Ground-state phase diagram of the hard-core lattice gas on the ABC-stacked triangular lattice

The infinite ABC-stacked triangular lattice consists of the integer points (x, y, z) with x − y ≡ z mod 3, with metric R² = x² + xy + y² + 4z². Each site has an occupation n = 0 or 1, and H = Σ V nᵢnⱼ − Σ μ nᵢ, counting each pair once, with couplings labelled by symmetry class. No two particles may form a pair of class 1, 2 or 3.

class | R² | example | pairs per site
1 | 3 | (0,0,0) to (1,1,0) | 3
2 | 5 | (0,0,0) to (1,0,1) | 3
3 | 8 | (0,0,0) to (0,2,1) | 3
4 | 9 | (0,0,0) to (3,0,0) | 3
6 | 12 | (0,0,0) to (2,2,0) | 3

Bound the ground-state energy per site, E₀, for all real V₄, V₆ and μ.

With spatial averages θ = ⟨n⟩ and P = ⟨nᵢnⱼ⟩, the energy per site is E = −μθ + 3V₄P₄ + 3V₆P₆. An inequality that holds in every state of a small cluster can be averaged over all the cluster's symmetry images. That makes it a linear constraint on these moments in any configuration, periodic or not. Below, a, b, c, … are the values on a cluster's sites, in order, and brackets give the classes of their pairs.

On the right triangle a (0,0,0), b (3,0,0), c (2,2,0) [bc excluded; ab in class 4; ac in 6], the integer N = b+c−a has ⟨N⟩ = θ and ⟨N²⟩ = 3θ − 2P₄ − 2P₆, so N(N−1) ≥ 0 gives L₁ = θ − P₄ − P₆ ≥ 0.
On the octahedron a (0,0,0), b (1,1,0), c (−1,2,0), d (1,0,1), e (−1,1,1), f (0,2,1) [all pairs excluded], only one particle fits, so L₂ = 1 − 6θ ≥ 0.
On a (1,−2,0), b (2,−1,0), c (0,0,0), d (3,0,0), e (1,1,0), f (−1,2,0), g (1,0,1) [ab, ac, ag, bc, bd, be, bg, ce, cf, cg, de, dg, ef, eg, fg excluded; ae, bf, cd in 4; ad, af, df in 6], N = a+b+c+d+e+f+g has ⟨N⟩ = 7θ and ⟨N²⟩ = 7θ + 6P₄ + 6P₆, so (N−1)(N−2) ≥ 0 gives L₃ = 1 − 7θ + 3P₄ + 3P₆ ≥ 0.
On a (1,−1,−1), b (−1,0,−1), c (2,0,−1), d (0,1,−1), e (1,2,−1), f (1,−2,0), g (2,−1,0), k (0,0,0), l (3,0,0), m (−2,1,0), o (1,1,0), p (−1,2,0), r (0,3,0), s (0,−1,1), t (1,0,1), u (−1,1,1), v (2,1,1), w (0,2,1), add these lines, whose means follow the arrows:
  −(a + c + d + t + u + w) − 2(k + o) → −10θ
  −2gp → −2P₄
  −(be + fp + gm + gr + lp + sv) → −6P₆
Over 265 allowed states the least sum is −2, so L₄ = 1 − 5θ − P₄ − 3P₆ ≥ 0.

These, with the obvious P₄ ≥ 0 and P₆ ≥ 0, enclose a polytope with 6 vertices. As E is linear, its least value at a vertex bounds E₀ from below.

vertex | k with Lₖ = 0 | θ | P₄ | P₆ | E
I | 1 | 0 | 0 | 0 | 0
II | 1, 2, 4 | 1/6 | 1/6 | 0 | (3V₄ − μ)/6
III | 2, 3 | 1/6 | 1/18 | 0 | (V₄ − μ)/6
IV | 2, 3, 4 | 1/6 | 0 | 1/18 | (V₆ − μ)/6
V | 3 | 1/7 | 0 | 0 | −μ/7
VI | 1, 4 | 1/8 | 0 | 1/8 | (3V₆ − μ)/8

Periodic structures realize these:
I: the empty lattice.
II: particles only where 2x + z ≡ 0 mod 6 (6-site cell, space group C2/m).
III: particles only where 2x − y + z ≡ 0 mod 6 (6-site cell, space group C2/m).
IV: particles only where 7x + 2y − z ≡ 0 mod 18 (6-site cell, space group P-1).
V: particles only where 2x − y ≡ 0 mod 7 (7-site cell, space group R-3).
VI: particles only at (0,0,0), with periods (4,−2,0), (2,2,0), (2,0,2) (8-site cell, space group R-3m).

As all 6 are realized, the bound is always exact. A realized vertex is a ground state wherever no adjacent vertex (in brackets) is lower:
I: 3V₄ ≥ μ (II), μ ≤ 0 (V), 3V₆ ≥ μ (VI).
II: μ ≥ 3V₄ (I), V₄ ≤ 0 (III), V₆ ≥ 3V₄ (IV), 9V₆ + μ ≥ 12V₄ (VI).
III: V₄ ≥ 0 (II), V₆ ≥ V₄ (IV), μ ≥ 7V₄ (V).
IV: 3V₄ ≥ V₆ (II), V₄ ≥ V₆ (III), μ ≥ 7V₆ (V), 5V₆ + μ ≥ 0 (VI).
V: μ ≥ 0 (I), 7V₄ ≥ μ (III), 7V₆ ≥ μ (IV).
VI: μ ≥ 3V₆ (I), 12V₄ ≥ 9V₆ + μ (II), 5V₆ + μ ≤ 0 (IV).

The last table starts from the box in which each moment has its own range, and admits the Lₖ by cluster size. It counts the region's vertices and those that a structure realizes. The searches whose results were kept took 0.1 s, with candidate clusters and inequalities already listed.

inequalities | vertices | realized | relative volume
none | 8 | 1 | 1590
up to 3 sites | 4 | 1 | 264
up to 6 sites | 4 | 2 | 1.22
up to 7 sites | 6 | 5 | 1.20
up to 18 sites | 6 | 6 | 1.00